Bounds on the pair-binding energy of a Möbius ladder with 5 rungs in the attractive Hubbard model

The 10 sites have one orbital each, and the 15 bonds are 1–2–…–10, 1–6, 1–10, 2–7, 3–8, 4–9 and 5–10. The Hamiltonian is H = −t Σ hᵢⱼ + U Σ nᵢ↑nᵢ↓, where hᵢⱼ = Σσ (c†ᵢσ cⱼσ + h.c.) hops along a bond. Here t = 1 and U = −4, so energies are in units of t.

E(N) is the lowest energy of this finite lattice model with N electrons and any spin. We bound Δ = E(10) + E(8) − 2E(9).

Bounds are rounded outwards (lower ones down, upper ones up). Differences and percentages come from the printed numbers.

The one-electron levels are ±3, ±1.618 (twice) and ±0.618 (twice), so nine free electrons leave an open shell, with three in the two orbitals at −0.618.

energy | N = 8 | N = 9 | N = 10 | second difference
free electrons | −13.708 | −14.326 | −14.944 | 0.000
least interaction energy | −16 | −16 | −20 | −4
best determinant found (upper bounds) | −21.433 | −23.077 | −26.403 | −1.682
Lanczos vector (upper bounds) | −22.944 | −24.478 | −27.502 | −1.490

The Lanczos vectors have spins 0, 1/2 and 0. To prove Δ < 0, a lower bound on E(9) must exceed the mean of its neighbours' upper bounds, −25.223. For each N we minimize ⟨H⟩ over moments for which ⟨A†B⟩ is a positive semidefinite matrix and ⟨A†(Σnᵢ − N)⟩ = 0, averaging over the 20 permutations of the sites that preserve H, and verify the dual solution in interval arithmetic. For N = 9 every multiplet has a member with total Sᶻ = ½, so that is fixed too. Rung 0 draws A and B from 1, cᵢσ, nᵢ, nᵢ↑nᵢ↓, cᵢ↑cᵢ↓ and the spins Sᵢ, and each later rung adds a family, all together with adjoints, spin-rotated images and i ↔ j.

rung | added | most moments | seconds | E(8) ≥ | E(9) ≥ | E(10) ≥ | Δ ≥ | Δ ≤
0 | – | 53 | 0.1 | −29.709 | −30.327 | −34.945 | −15.698 | 10.208
1 | nᵢ↓cᵢ↑ on the 10 sites | 73 | 0.1 | −24.182 | −25.986 | −28.636 | −3.862 | 1.526
2 | c†ⱼ↓cᵢ↑cᵢ↓ on the 15 bonds | 172 | 0.3 | −24.090 | −25.872 | −28.527 | −3.661 | 1.298
3 | nᵢcⱼ↑ on the 15 bonds | 331 | 0.6 | −23.458 | −25.225 | −27.950 | −2.452 | 0.004
4 | c†ᵢσ cⱼσ′ and cᵢσ cⱼσ′ on the 15 bonds | 484 | 0.9 | −23.441 | −25.220 | −27.945 | −2.430 | −0.006
5 | c†ₖ↓cᵢ↑cᵢ↓ on the 20 pairs i, k two bonds apart | 775 | 2.1 | −23.338 | −25.110 | −27.846 | −2.228 | −0.226
6 | nᵢcₖ↑ on the 20 pairs i, k two bonds apart | 1034 | 6.2 | −23.246 | −24.989 | −27.787 | −2.077 | −0.468
7 | Sᶻᵢcⱼ↑ + S⁻ᵢcⱼ↓ on the 15 bonds | 1399 | 10 | −23.216 | −24.926 | −27.737 | −1.997 | −0.594

Rung 4 is the first to prove Δ < 0, so no chemical potential makes N = 9 the ground state. Moving one electron between two separate copies that hold 9 each lowers their total energy by 0.594 to 1.997. The last brackets on the three energies are 0.272, 0.448 and 0.235 wide, which makes that on Δ 1.403 wide, or 94% of the trial states' |Δ|.

Rung 7 gives these bounds when it is told less about the sector. With only the mean number fixed, it admits an equal mixture of 8 and 10 electrons, so no list of operators could prove Δ < 0.

rung 7 with | E(8) ≥ | E(9) ≥ | E(10) ≥ | Δ ≥ | Δ ≤
no condition on Sᶻ | −23.216 | −25.544 | −27.737 | −1.997 | 0.642
only ⟨Σnᵢ⟩ = N | −23.217 | −25.545 | −27.737 | −1.998 | 0.644

These are some of the last rung's uncertified moments, with the symmetry-averaged trial states' in brackets.

moment | N = 8 | N = 9 | N = 10
⟨n₁⟩ | 0.800 (0.800) | 0.900 (0.900) | 1.000 (1.000)
Σ⟨nᵢ↑nᵢ↓⟩ | 2.938 (2.895) | 3.197 (3.036) | 3.844 (3.770)

Around other electron numbers, rung 7 gives:

N | E(N) ≥ | E(N) ≤ | Δ ≥ | trial Δ | Δ ≤
5 | −14.992 | −14.714 | – | – | –
6 | −18.313 | −18.148 | 1.097 | 1.819 | 2.149
7 | −20.207 | −19.763 | −2.003 | −1.566 | −0.678
8 | −23.216 | −22.944 | 0.755 | 1.647 | 2.191
9 | −24.926 | −24.478 | −1.997 | −1.490 | −0.594
10 | −27.737 | −27.502 | 1.152 | 2.048 | 2.518
11 | −28.926 | −28.478 | −1.997 | −1.490 | −0.594
12 | −31.216 | −30.944 | 0.755 | 1.647 | 2.191
13 | −32.207 | −31.763 | – | – | –